A massless particle in the log-cosh potential in two dimensions: local-energy bounds for a nonlocal operator

In the continuum in two dimensions (ħ = c = 1), H = |p| + V(r), where |p| = √(−∇²) and V = 20 ln(cosh(r)). Bound the lowest level E for m = 0, |m| = 1 and |m| = 3. Gaps are relative to the kinetic energy.

Bounds are rounded outwards (lower ones down, upper ones up). Gaps come from the printed numbers.

Dividing out r^|m| turns each sector into the radial problem in D = 2 + 2|m| dimensions. The kernel of |p| is negative off the diagonal, so Barta's inequality survives: E ≥ inf L, with L = V + (|p|ψ)/ψ, for any positive ψ. Take ψ = z^h Q(z), with z = a²/(a² + r²), h = (D + 1)/2 and a polynomial Q. Since z^h is the Poisson kernel, |p| acts on it by a derivative in a, and further derivatives give |p|z^(h+j) = z^h Tⱼ(z)/a, with T₀ = 2hz − 1 and Tⱼ₊₁ = Tⱼ + [Tⱼ/2 − (1 − z)(hTⱼ + zTⱼ′)]/(h + j). For each number of terms, a is chosen anew and linear programs choose Q, which is rounded to integers, and interval arithmetic proves each infimum. The tables show L at a few radii, the Ritz upper bound from the same functions, and the gap between the two bounds.

For m = 0, D = 2, and the recursion starts with T₀ = −1 + 3z, T₁ = −1/3 − 2z + 5z², T₂ = −1/5 − 3z/5 − 3z² + 7z³ and T₃ = −1/7 − 12z/35 − 6z²/7 − 4z³ + 9z⁴.
- a = 0.5 and Q = 1 give L = V + (−2 + 6z) ≥ 3.21, tightest at r ≈ 0.38. This ψ has ⟨|p|⟩ = 2 and ⟨V⟩ ≈ 2.13502.
- a = 0.4 and Q = 27 − 13z give L = V + (−340 + 1605z − 975z²)/(6Q) ≥ 3.33, tightest at r ≈ 0.41.
- a = 1 and Q = 29 − 123z + 160z² give L = V + (−20 + 237z − 1095z² + 1120z³)/Q ≥ 3.653, tightest at r ≈ 0.28.
- a = 0.8 and Q = 6 − 49z + 160z² − 69z³ give L = V + (−1240 + 4584z − 69915z² + 146580z³ − 65205z⁴)/(84Q) ≥ 3.671, tightest at r ≈ 0 and 0.47.
- a = 1.2 and Q = 22 − 218z + 852z² − 1535z³ + 1281z⁴ − 231z⁵ give L ≥ 3.6855, tightest at r ≈ 0.30 and 0.72.
terms | L(0.06) | L(0.2) | L(0.4) | L(0.8) | L(2) | lower | upper | gap | lower bound's time
1 | 3.95 | 3.57 | 3.22 | 5.50 | 24.85 | 3.21 | 4.136 | 38% | 9 ms
2 | 3.50 | 3.61 | 3.34 | 5.42 | 24.74 | 3.33 | 3.921 | 24% | 0.2 s
3 | 3.665 | 3.656 | 3.663 | 3.687 | 25.81 | 3.653 | 3.7064 | 2.2% | 0.2 s
4 | 3.674 | 3.687 | 3.676 | 3.800 | 17.58 | 3.671 | 3.6888 | 0.74% | 0.3 s
6 | 3.6874 | 3.6860 | 3.6861 | 3.6887 | 8.174 | 3.6855 | 3.68789 | 0.099% | 0.4 s
With up to eight terms Ritz reaches 3.68787, which leaves a gap of 0.098% of the kinetic energy, itself about 2.42.

For |m| = 1, D = 4, and the recursion starts with T₀ = −1 + 5z, T₁ = −1/5 − 2z + 7z², T₂ = −3/35 − 3z/7 − 3z² + 9z³ and T₃ = −1/21 − 4z/21 − 2z²/3 − 4z³ + 11z⁴.
- a = 0.6 and Q = 1 give L = V + (−5 + 25z)/3 ≥ 5.62, tightest at r ≈ 0.45. This ψ has ⟨|p|⟩ = 10/3 and ⟨V⟩ ≈ 3.1978.
- a = 0.8 and Q = 1 + 3276z give L = V + (−3281 − 32735z + 114660z²)/(4Q) ≥ 5.74, tightest at r ≈ 0.38.
- a = 1 and Q = 12 − 56z + 75z² give L = V + (−253 + 4895z − 21595z² + 23625z³)/(35Q) ≥ 6.04, tightest at r ≈ 0.44.
- a = 1.2 and Q = 156 − 1429z + 5164z² − 8995z³ + 7313z⁴ − 1665z⁵ give L ≥ 6.0762, tightest at r ≈ 0.39 and 0.75.
- With four terms the search removed under 15% of the error, so no bound is listed.
terms | L(0.08) | L(0.25) | L(0.5) | L(1) | L(2.5) | lower | upper | gap | lower bound's time
1 | 6.59 | 6.05 | 5.65 | 9.21 | 35.06 | 5.62 | 6.532 | 23% | 9 ms
2 | 5.97 | 5.82 | 5.85 | 8.95 | 31.90 | 5.74 | 6.135 | 9.9% | 0.2 s
3 | 6.141 | 6.083 | 6.046 | 6.067 | 36.64 | 6.04 | 6.0986 | 1.5% | 0.3 s
6 | 6.0813 | 6.0777 | 6.0770 | 6.1278 | 36.27 | 6.0762 | 6.07928 | 0.077% | 0.8 s
With up to eight terms Ritz reaches 6.07922, which leaves a gap of 0.076% of the kinetic energy, itself about 3.98.

For |m| = 3, D = 8, and the recursion starts with T₀ = −1 + 9z, T₁ = −1/9 − 2z + 11z², T₂ = −1/33 − 3z/11 − 3z² + 13z³ and T₃ = −5/429 − 12z/143 − 6z²/13 − 4z³ + 15z⁴.
- a = 0.8 and Q = 1 give L = V + (−5 + 45z)/4 ≥ 9.24, tightest at r ≈ 0.49. This ψ has ⟨|p|⟩ = 5 and ⟨V⟩ ≈ 5.58404.
- a = 0.8 and Q = 1 + 3876z give L = V + (−6475 − 116145z + 639540z²)/(12Q) ≥ 9.48, tightest at r ≈ 0.60.
- a = 1 and Q = 5 − 30z + 49z² give L = V + (−104 + 3024z − 15741z² + 21021z³)/(33Q) ≥ 9.716, tightest at r ≈ 0.62.
- a = 1 and Q = 13 − 68z + 111z² − 40z³ give L = V + (−10736 + 290970z − 1367487z² + 2063061z³ − 772200z⁴)/(1287Q) ≥ 9.767, tightest at r ≈ 0.53.
- a = 1.2 and Q = 4430 − 42074z + 159140z² − 295820z³ + 262183z⁴ − 76685z⁵ give L ≥ 9.80242, tightest at r ≈ 0.53 and 0.87.
terms | L(0.12) | L(0.3) | L(0.6) | L(1.5) | L(3) | lower | upper | gap | lower bound's time
1 | 9.90 | 9.50 | 9.35 | 18.35 | 45.68 | 9.24 | 10.585 | 21% | 10 ms
2 | 10.95 | 10.28 | 9.49 | 17.03 | 42.52 | 9.48 | 9.833 | 5.5% | 0.2 s
3 | 10.293 | 10.039 | 9.717 | 13.290 | 46.94 | 9.716 | 9.8101 | 1.5% | 0.3 s
4 | 9.875 | 9.821 | 9.773 | 18.478 | 46.90 | 9.767 | 9.8084 | 0.65% | 0.4 s
6 | 9.80316 | 9.80401 | 9.80270 | 10.359 | 47.45 | 9.80242 | 9.80416 | 0.027% | 1.3 s
With up to eight terms Ritz reaches 9.80401, which leaves a gap of 0.025% of the kinetic energy, itself about 6.39.

The step from m = 0 to |m| = 1 is between 2.3883 and 2.3938.